Building Bazley's bound for ¹A₁g, ³T₁u and ¹T₁u in He₆¹⁰⁺ (regular octahedron, R = 1.25 bohr)

Two electrons move in the continuum around fixed nuclei: He(1) and He(2) are the poles of a regular octahedron with every edge R, and He(3), He(4), He(5) and He(6) go round its equator, where R = 1.25. In atomic units Ĥ = h₁ + h₂ + 1/r₁₂, with h = −∇²/2 − 2/r_He(1) − 2/r_He(2) − 2/r_He(3) − 2/r_He(4) − 2/r_He(5) − 2/r_He(6). Energies omit the nuclear repulsion, 12·4/1.25 + 3·4/1.7678 ≈ 45.188. The point group is Oh, with He(1) at (0, 0.88, 0) and the others placed by symmetry. In each of the sectors ¹A₁g (totally symmetric), ³T₁u (transforming like z) and ¹T₁u, the levels are E₀ ≤ E₁ ≤ …, with each multiplet counted once. Which configurations carry the lower bound on E₀?

Bounds are rounded outwards (lower ones down, upper ones up). Gaps and percentages come from the printed numbers.

The states of h below −3.4 are counted by the eigenvalues above 1 of its Birman–Schwinger kernel. Expanding that in 1710 Sturmians, with a bound on the rest, shows that eigenvalue number 27 is at most 0.953, so there are only 26: 3×a₁g + 3×t₁u + 2×eg + 2×t₂g + t₂u + a₂u. Gaussian orbitals |i⟩ approximate those, and t₁u + a₁g + t₂g more, marked °, allow for correlation. Bounds on their residuals prove h ≥ Σ eᵢ|i⟩⟨i| − 3.4(1 − P), where P projects on all 33. These are the main ones used below, with their radius about the centre of charge and their e:

orbital | √⟨r²⟩ | e
1a₁g | 0.821 | −11.299
1t₁u | 1.01 | −9.164
1eg | 1.14 | −7.562
2a₁g | 1.40 | −6.354
1t₂g | 1.4 | −6.008
2t₁u | 1.8 | −4.937
3t₁u | 1.6 | −4.611
3a₁g | 2.3 | −3.982
2t₂g | 2.4 | −3.607
4a₁g° | 2.0 | −2.402
3t₂g° | 2.0 | −1.893

Without repulsion a configuration has its bare energy, the sum of its e. A state with an electron outside P is only known to lie above −11.299 − 3.4 = −14.699, a ceiling on every bound from these orbitals. Bazley's projection restores part of the repulsion: by Cauchy–Schwarz, 1/r₁₂ is at least the operator that is (Q r₁₂ Q)⁻¹ on a set Q of configurations and 0 elsewhere, so that replacement lowers every level. A bound is set either by an eigenvalue of the matrix inside Q or by something left outside. Q starts from the lowest configuration. Each later step adds the lowest one outside if that holds the bound down, and otherwise the one that gains most at that step. The first few give a certificate: with their bare energies D on a diagonal and a rounded matrix M ≥ Q r₁₂ Q, completing squares in D + M⁻¹ − x leaves as many negative ones as there are eigenvalues below x. That is done with the exact M⁻¹ and shown rounded, without terms under 0.0005, and rounding M and x can leave it a little below the table's row for the same configurations. The conclusions use each table's last row, and not these short certificates.

¹A₁g has 4·5/2 (a₁g⊗a₁g) + 4·5/2 (t₁u⊗t₁u) + 2·3/2 (eg⊗eg) + 3·4/2 (t₂g⊗t₂g) + 1·2/2 (t₂u⊗t₂u) + 1·2/2 (a₂u⊗a₂u) = 31 configurations. From above, 64 correlated Gaussians give −21.4875, which leaves 1.1105 to recover from bare (1a₁g)².

added to Q | its bare energy | bound set by | E₀ ≥ | recovered
(1a₁g)² | −11.299 − 11.299 = −22.598 | Q's matrix | −21.667 | 83.8%
(1t₁u)² | −9.164 − 9.164 = −18.328 | Q's matrix | −21.608 | 89.1%
1a₁g 2a₁g | −11.299 − 6.354 = −17.653 | Q's matrix | −21.575 | 92.1%
1t₁u 2t₁u | −9.164 − 4.937 = −14.101 | Q's matrix | −21.567 | 92.8%
(1eg)² | −7.562 − 7.562 = −15.124 | Q's matrix | −21.561 | 93.4%
1a₁g 3a₁g | −11.299 − 3.982 = −15.281 | Q's matrix | −21.557 | 93.7%
(2a₁g)² | −6.354 − 6.354 = −12.708 | Q's matrix | −21.553 | 94.1%
all 31 |  | Q's matrix | −21.532 | 96.0%

For the first three, with x = −21.576:

rows of M | rows of M⁻¹, to four decimals | diagonal of D + M⁻¹ − x
1.074  −0.317  −0.279 | 1.0421  0.2320  0.1637 | 0.0201
−0.317  1.266  0.224 | 0.2320  0.8636  −0.0882 | 4.1116
−0.279  0.224  1.459 | 0.1637  −0.0882  0.7302 | 4.6532

The quadratic form is about 4.653(v₃ + 0.035v₁ − 0.019v₂)² + 4.110(v₂ + 0.057v₁)² + 0.0009v₁². Outside Q nothing is below 1a₁g 3a₁g at −15.281, so E₀ ≥ −21.576, against the table's −21.575.

³T₁u has 4·4 (a₁g⊗t₁u) + 4·2 (t₁u⊗eg) + 4·3 (t₁u⊗t₂g) + 2·1 (eg⊗t₂u) + 3·1 (t₂g⊗t₂u) + 3·1 (t₂g⊗a₂u) = 44 configurations. From above, 128 correlated Gaussians give −19.6702, which leaves 0.7928 to recover from bare 1a₁g 1t₁u.

added to Q | its bare energy | bound set by | E₀ ≥ | recovered
1a₁g 1t₁u | −11.299 − 9.164 = −20.463 | Q's matrix | −19.746 | 90.4%
1t₁u 2a₁g | −9.164 − 6.354 = −15.518 | Q's matrix | −19.726 | 93.0%
1t₁u 1eg | −9.164 − 7.562 = −16.726 | Q's matrix | −19.718 | 94.0%
1t₁u 1t₂g | −9.164 − 6.008 = −15.172 | Q's matrix | −19.710 | 95.0%
1a₁g 2t₁u | −11.299 − 4.937 = −16.236 | Q's matrix | −19.704 | 95.7%
1t₁u 3a₁g | −9.164 − 3.982 = −13.146 | Q's matrix | −19.701 | 96.1%
1t₁u 4a₁g° | −9.164 − 2.402 = −11.566 | Q's matrix | −19.699 | 96.4%
all 44 |  | Q's matrix | −19.688 | 97.8%

For the first three, with x = −19.719:

rows of M | rows of M⁻¹, to four decimals | diagonal of D + M⁻¹ − x
1.394  −0.263  −0.190 | 0.7497  0.1147  0.0788 | 0.0057
−0.263  1.655  0.093 | 0.1147  0.6237  −0.0217 | 4.8247
−0.190  0.093  1.672 | 0.0788  −0.0217  0.6082 | 3.6012

The quadratic form is about 4.825(v₂ + 0.024v₁ − 0.004v₃)² + 3.601(v₃ + 0.022v₁)² + 0.0013v₁². Outside Q nothing is below 1a₁g 2t₁u at −16.236, so E₀ ≥ −19.719, against the table's −19.718.

¹T₁u has 4·4 (a₁g⊗t₁u) + 4·2 (t₁u⊗eg) + 4·3 (t₁u⊗t₂g) + 2·1 (eg⊗t₂u) + 3·1 (t₂g⊗t₂u) + 3·1 (t₂g⊗a₂u) = 44 configurations. From above, 128 correlated Gaussians give −19.2927, which leaves 1.1703 to recover from bare 1a₁g 1t₁u.

added to Q | its bare energy | bound set by | E₀ ≥ | recovered
1a₁g 1t₁u | −11.299 − 9.164 = −20.463 | Q's matrix | −19.490 | 83.1%
1t₁u 1eg | −9.164 − 7.562 = −16.726 | Q's matrix | −19.446 | 86.9%
1a₁g 2t₁u | −11.299 − 4.937 = −16.236 | Q's matrix | −19.425 | 88.7%
1t₁u 1t₂g | −9.164 − 6.008 = −15.172 | Q's matrix | −19.408 | 90.1%
1t₁u 2t₂g | −9.164 − 3.607 = −12.771 | Q's matrix | −19.404 | 90.5%
1t₁u 3t₂g° | −9.164 − 1.893 = −11.057 | Q's matrix | −19.399 | 90.9%
1a₁g 3t₁u | −11.299 − 4.611 = −15.910 | Q's matrix | −19.394 | 91.3%
all 44 |  | Q's matrix | −19.371 | 93.3%

For the first three, with x = −19.427:

rows of M | rows of M⁻¹, to four decimals | diagonal of D + M⁻¹ − x
1.028  −0.257  −0.205 | 1.0572  0.2460  0.1150 | 0.0212
−0.257  1.106  −0.003 | 0.2460  0.9614  0.0282 | 3.6624
−0.205  −0.003  1.891 | 0.1150  0.0282  0.5413 | 3.7323

The quadratic form is about 3.732(v₃ + 0.031v₁ + 0.008v₂)² + 3.662(v₂ + 0.067v₁)² + 0.0012v₁². Outside Q nothing is below 1a₁g 3t₁u at −15.910, so E₀ ≥ −19.427, against the table's −19.425.

Taking out of the full Q every configuration with an orbital of one symmetry lowers the bounds by:

orbitals | ¹A₁g | ³T₁u | ¹T₁u
a₁g | 1.066 (to bare (1a₁g)²) | 0.775 (to bare 1a₁g 1t₁u) | 1.092 (to bare 1a₁g 1t₁u)
t₁u | 0.074 | 0.775 (to bare 1a₁g 1t₁u) | 1.092 (to bare 1a₁g 1t₁u)
eg | 0.006 | 0.014 | 0.048
t₂g | 0.007 | 0.012 | 0.039
t₂u | under 0.001 | 0.001 | 0.002
a₂u | under 0.001 | under 0.001 | 0.001

The full bounds took 34 s. In the vector that attains each (uncertified), the slack comes from the projected repulsion and from replacing h by e. Those two parts reach from the unrounded bound up to that vector's own true energy, and so need not add up to the gap to the Gaussians' upper bound. That gap is also given relative to the ionization energy (the ion's ground energy, from a separate trial function, less this level's upper bound: −11.298 + 21.487 = 10.189 for ¹A₁g, −11.298 + 19.670 = 8.372 for ³T₁u, −11.298 + 19.292 = 7.994 for ¹T₁u).

sector | leading weights | true − projected repulsion | ⟨h₁ + h₂⟩ − bare | gap
¹A₁g | (1a₁g)² 0.992, (1t₁u)² 0.0050, 1a₁g 2a₁g 0.0022 | 1.0804 − 1.0292 = 0.0512 | 0.0014 | 0.0445 (0.44%)
³T₁u | 1a₁g 1t₁u 0.997, 1t₁u 2a₁g 0.00074, 1t₁u 1eg 0.00071 | 0.7830 − 0.7647 = 0.0183 | 0.0013 | 0.0178 (0.21%)
¹T₁u | 1a₁g 1t₁u 0.991, 1t₁u 1eg 0.0050, 1a₁g 2t₁u 0.0011 | 1.1526 − 1.0577 = 0.0949 | 0.0014 | 0.0783 (0.98%)